From DQ towards DQG, one inequality at a time: ClSiF, (4e, 4o)

The model geometry is Cs, with these bond lengths in Å: Si–F 1.63; Si–Cl 2.09. Angle: Cl–Si–F 100°. H is the Coulomb Hamiltonian of 4 electrons in the 4 natural orbitals of a ¹A′ CASSCF/cc-pVDZ solution, with 18 inner orbitals (14 a′, 4 a″) kept full. This finite model is defined by its integrals in double precision, and its lower bounds say nothing about the continuum.

Orbitals (Cs labels; main atomic weights; outer means beyond the valence shells):
1 (a′): σ(Si–Cl); Cl 3p 76%, Si 3p 8%
2 (a′): on Si; Si 3s 69%, Si 3p 27%
3 (a″): Si 3pπ
4 (a′): partly outer

The determinant Φ with occupations |2200⟩ lies at −847.9498 hartree. E is H's lowest singlet eigenvalue, in millihartree (mEh) from there, and −E will be called the correlation energy. Starting from the DQ lower bound, how much does each short violated inequality of type G buy?

Energy bounds are rounded outwards (lower ones down, upper ones up). The gaps and percentages that follow come from the printed numbers.

⟨H⟩ is linear in the one- and two-electron density matrices (the moments), so its minimum under conditions that every state obeys is a lower bound, here certified in interval arithmetic. The minimizing moments are called the optimum. With annihilators a, occupations n = a†a and their total N, ⟨B†B⟩ ≥ 0 for any linear combination B of monomials aa (D), a†a† (Q) or a†a (G). The moments are spin-invariant, and obey the sum rules ⟨X(N − 4)⟩ = ⟨XS_z⟩ = 0 for X = 1 or a†a.

Full CI (12 ¹A′ functions) gives a state Ψ with the leading weights |2200⟩ 0.956, |2020⟩ 0.037, |0202⟩ 0.0060, |1102⟩ 0.00027, |0022⟩ 0.00024, |2002⟩ 0.00020 and occupations 1.987, 1.924, 0.075, 0.013. Ψ proves E ≤ −30.1617 and is numerically exact, so a lower bound's gap to that is its own slack. DQ gives E ≥ −33.96, a gap of 13% of the correlation energy, and DQG gives E ≥ −30.3554 (0.64%, in 0.09 s). Each step below finds a few monomials that expose a violation in the last optimum, imposes the condition on all their combinations (a small block of its matrix), and minimizes again. Progress is given as a share of the way from DQ to DQG. Moments are uncertified, and those of the DQ optimum include the occupations 1.983, 1.932, 0.069, 0.017.

Step 1. The optimum violates G on orbital 4 [partly outer]. For B = a†₄↑a₄↓, B†B = (1−n₄↑)n₄↓ = n₄↓ − n₄↑n₄↓ has the rounded mean 0.000 in Ψ, but −0.004 in that optimum. Then E ≥ −31.11, up by 2.85, and 79% of the way.

Step 2. The optimum violates G on orbitals 1 [σ(Si–Cl)], 3 [Si 3pπ] and 4 [partly outer]. Take B₁ = a†₁↑a₄↓ and B₂ = a†₃↑a₃↓.
rounded mean of | Ψ | after step 1
B₁†B₁ = (1−n₁↑)n₄↓ = n₄↓ − n₁↑n₄↓ | 0.006 | 0.007
B₂†B₂ = (1−n₃↑)n₃↓ = n₃↓ − n₃↑n₃↓ | 0.000 | −0.001
B₁†B₂ = a†₄↓a₁↑a†₃↑a₃↓ = −a†₃↑a†₄↓a₃↓a₁↑ | 0.000 | −0.010
The last column's −0.001 for B₂ is already impossible, and the cross term makes it worse. For B = B₁ + B₂, ⟨B†B⟩ = 0.007 − 0.001 − 2×0.010 = −0.014, against 0.006 in Ψ. Then E ≥ −30.87, up by 0.24, and 86% of the way.

Step 3. The optimum violates G on orbitals 2 [on Si] and 4 [partly outer]. Take B₁ = a†₄↑a₄↓ and B₂ = a†₂↑a₂↓.
rounded mean of | Ψ | after step 2
B₁†B₁ = (1−n₄↑)n₄↓ = n₄↓ − n₄↑n₄↓ | 0.0000 | 0.0000
B₂†B₂ = (1−n₂↑)n₂↓ = n₂↓ − n₂↑n₂↓ | 0.0002 | −0.0007
B₁†B₂ = a†₄↓a₄↑a†₂↑a₂↓ = a†₂↑a†₄↓a₄↑a₂↓ | 0.0000 | 0.0019
The last column's −0.0007 for B₂ is already impossible, and the cross term makes it worse. For B = B₁ − B₂, ⟨B†B⟩ = 0.0000 − 0.0007 − 2×0.0019 = −0.0045, against 0.0002 in Ψ. Then E ≥ −30.78, up by 0.09, and 88% of the way.

Step 4. The optimum violates G on orbitals 1 [σ(Si–Cl)] and 2 [on Si]. Take B₁ = a†₁↑a₂↓ and B₂ = a†₂↑a₂↓.
rounded mean of | Ψ | after step 3
B₁†B₁ = (1−n₁↑)n₂↓ = n₂↓ − n₁↑n₂↓ | 0.0060 | 0.0023
B₂†B₂ = (1−n₂↑)n₂↓ = n₂↓ − n₂↑n₂↓ | 0.0002 | 0.0000
B₁†B₂ = −n₂↓a†₂↑a₁↑ | −0.0009 | −0.0024
In the last column B₂ has a mean square of about zero, which by Cauchy–Schwarz leaves no room for such a cross term. For B = B₁ + B₂, ⟨B†B⟩ = 0.0023 + 0.0000 − 2×0.0024 = −0.0025, against 0.0044 in Ψ. Then E ≥ −30.47, up by 0.31, and 97% of the way.

Step 5. The optimum violates G on orbitals 1 [σ(Si–Cl)], 3 [Si 3pπ] and 4 [partly outer]. Take B₁ = a†₄↑a₁↓, B₂ = a†₁↑a₄↓ and B₃ = a†₃↑a₃↓.
rounded mean of | Ψ | after step 4
B₁†B₁ = n₁↓(1−n₄↑) = n₁↓ − n₁↓n₄↑ | 0.99322 | 0.99274
B₂†B₂ = (1−n₁↑)n₄↓ = n₄↓ − n₁↑n₄↓ | 0.00640 | 0.00678
B₃†B₃ = (1−n₃↑)n₃↓ = n₃↓ − n₃↑n₃↓ | 0.00000 | 0.00007
B₁†B₂ = a†₁↓a₄↑a†₁↑a₄↓ = −a†₁↑a†₁↓a₄↓a₄↑ | 0.07877 | 0.08078
B₁†B₃ = a†₁↓a₄↑a†₃↑a₃↓ = −a†₁↓a†₃↑a₄↑a₃↓ | 0.00000 | −0.00069
B₂†B₃ = a†₄↓a₁↑a†₃↑a₃↓ = −a†₃↑a†₄↓a₃↓a₁↑ | 0.00000 | −0.00069
For B = B₁ − 10B₂ − 11B₃, the last column gives ⟨B†B⟩ = 0.99274 + 100×0.00678 + 121×0.00007 − 20×0.08078 + 22×0.00069 − 220×0.00069 = −0.07301, against 0.05782 in Ψ. Then E ≥ −30.47, with no visible gain.

Step 6. The optimum violates G on orbitals 1 [σ(Si–Cl)], 2 [on Si] and 4 [partly outer]. Take B₁ = a†₁↑a₂↓ and B₂ = a†₄↑a₄↓.
rounded mean of | Ψ | after step 5
B₁†B₁ = (1−n₁↑)n₂↓ = n₂↓ − n₁↑n₂↓ | 0.00602 | 0.00342
B₂†B₂ = (1−n₄↑)n₄↓ = n₄↓ − n₄↑n₄↓ | 0.00001 | 0.00000
B₁†B₂ = a†₂↓a₁↑a†₄↑a₄↓ = a†₂↓a†₄↑a₄↓a₁↑ | 0.00000 | 0.00061
In the last column B₂ has a mean square of about zero, which by Cauchy–Schwarz leaves no room for such a cross term. For B = B₁ − 4B₂, ⟨B†B⟩ = 0.00342 + 16×0.00000 − 8×0.00061 = −0.00146, against 0.00618 in Ψ. Then E ≥ −30.45, up by 0.02, and 97% of the way.

Step 7. The optimum violates G on orbitals 1 [σ(Si–Cl)], 2 [on Si] and 4 [partly outer]. Take B₁ = a†₄↑a₁↓, B₂ = a†₁↑a₄↓ and B₃ = a†₁↑a₂↓.
rounded mean of | Ψ | after step 6
B₁†B₁ = n₁↓(1−n₄↑) = n₁↓ − n₁↓n₄↑ | 0.99322 | 0.99270
B₂†B₂ = (1−n₁↑)n₄↓ = n₄↓ − n₁↑n₄↓ | 0.00640 | 0.00671
B₃†B₃ = (1−n₁↑)n₂↓ = n₂↓ − n₁↑n₂↓ | 0.00602 | 0.00212
B₁†B₂ = a†₁↓a₄↑a†₁↑a₄↓ = −a†₁↑a†₁↓a₄↓a₄↑ | 0.07877 | 0.08068
B₁†B₃ = a†₁↓a₄↑a†₁↑a₂↓ = a†₁↑a†₁↓a₄↑a₂↓ | −0.00070 | −0.00108
B₂†B₃ = (1 − n₁↑)a†₄↓a₂↓ | −0.00005 | −0.00113
For B = B₁ − 11B₂ − 5B₃, the last column gives ⟨B†B⟩ = 0.99270 + 121×0.00671 + 25×0.00212 − 22×0.08068 + 10×0.00108 − 110×0.00113 = −0.03085, against 0.18668 in Ψ. Then E ≥ −30.45, with no visible gain.

Step 8. The optimum violates G on orbitals 1 [σ(Si–Cl)] and 2 [on Si]. Take B₁ = a†₂↑a₁↓, B₂ = a†₁↑a₂↓ and B₃ = a†₂↑a₂↓.
rounded mean of | Ψ | after step 7
B₁†B₁ = n₁↓(1−n₂↑) = n₁↓ − n₁↓n₂↑ | 0.03740 | 0.03356
B₂†B₂ = (1−n₁↑)n₂↓ = n₂↓ − n₁↑n₂↓ | 0.00602 | 0.00291
B₃†B₃ = (1−n₂↑)n₂↓ = n₂↓ − n₂↑n₂↓ | 0.00018 | 0.00018
B₁†B₂ = a†₁↓a₂↑a†₁↑a₂↓ = −a†₁↑a†₁↓a₂↓a₂↑ | −0.00143 | −0.00299
B₁†B₃ = (1 − n₂↑)a†₁↓a₂↓ | −0.00089 | −0.00113
B₂†B₃ = −n₂↓a†₂↑a₁↑ | −0.00089 | −0.00072
For B = B₁ + 3B₂ + 11B₃, the last column gives ⟨B†B⟩ = 0.03356 + 9×0.00291 + 121×0.00018 − 6×0.00299 − 22×0.00113 − 66×0.00072 = −0.00879, against 0.02646 in Ψ. Then E ≥ −30.43, up by 0.02, and 98% of the way.

Step 9. The optimum violates G on orbitals 3 [Si 3pπ] and 4 [partly outer]. Take B₁ = a†₃↑a₃↓ and B₂ = a†₄↑a₄↓.
rounded mean of | Ψ | after step 8
B₁†B₁ = (1−n₃↑)n₃↓ = n₃↓ − n₃↑n₃↓ | 0.000000 | 0.000047
B₂†B₂ = (1−n₄↑)n₄↓ = n₄↓ − n₄↑n₄↓ | 0.000013 | 0.000002
B₁†B₂ = a†₃↓a₃↑a†₄↑a₄↓ = a†₃↓a†₄↑a₄↓a₃↑ | 0.000000 | −0.000044
In the last column the cross term's size exceeds the Cauchy–Schwarz limit √(0.000047×0.000002) = 0.000010. For B = B₁ + B₂, ⟨B†B⟩ = 0.000047 + 0.000002 − 2×0.000044 = −0.000039, against 0.000013 in Ψ. Then E ≥ −30.43, with no visible gain.

Step 10. The optimum violates G on orbitals 2 [on Si] and 4 [partly outer]. Take B₁ = a†₄↑a₂↓ and B₂ = a†₄↑a₄↓.
rounded mean of | Ψ | after step 9
B₁†B₁ = n₂↓(1−n₄↑) = n₂↓ − n₂↓n₄↑ | 0.956028 | 0.958964
B₂†B₂ = (1−n₄↑)n₄↓ = n₄↓ − n₄↑n₄↓ | 0.000013 | 0.000001
B₁†B₂ = (1 − n₄↑)a†₂↓a₄↓ | 0.000058 | −0.003386
In the last column the cross term's size exceeds the Cauchy–Schwarz limit √(0.958964×0.000001) = 0.000979. For B = B₁ + 178B₂, ⟨B†B⟩ = 0.958964 + 31684×0.000001 − 356×0.003386 = −0.214768, against 1.388568 in Ψ. Then E ≥ −30.43, with no visible gain.

Some later steps, taken in the same way:
step | type | the block's lowest eigenvalue | E ≥ | of the way | gap over −E
15 | G | −0.000002 | −30.42 | 98% | 0.86%

At step 10, withdrawing the block of step 1, 2, 3, 4, 5, 6, 7, 8, 9 or 10 would cost under 0.01, under 0.01, under 0.01, under 0.01, 0.01, under 0.01, under 0.01, 0.02, under 0.01 or under 0.01 mEh. After step 15 the search finds nothing more to add. After step 15, the whole matrix still has an eigenvalue of −0.00068 in G.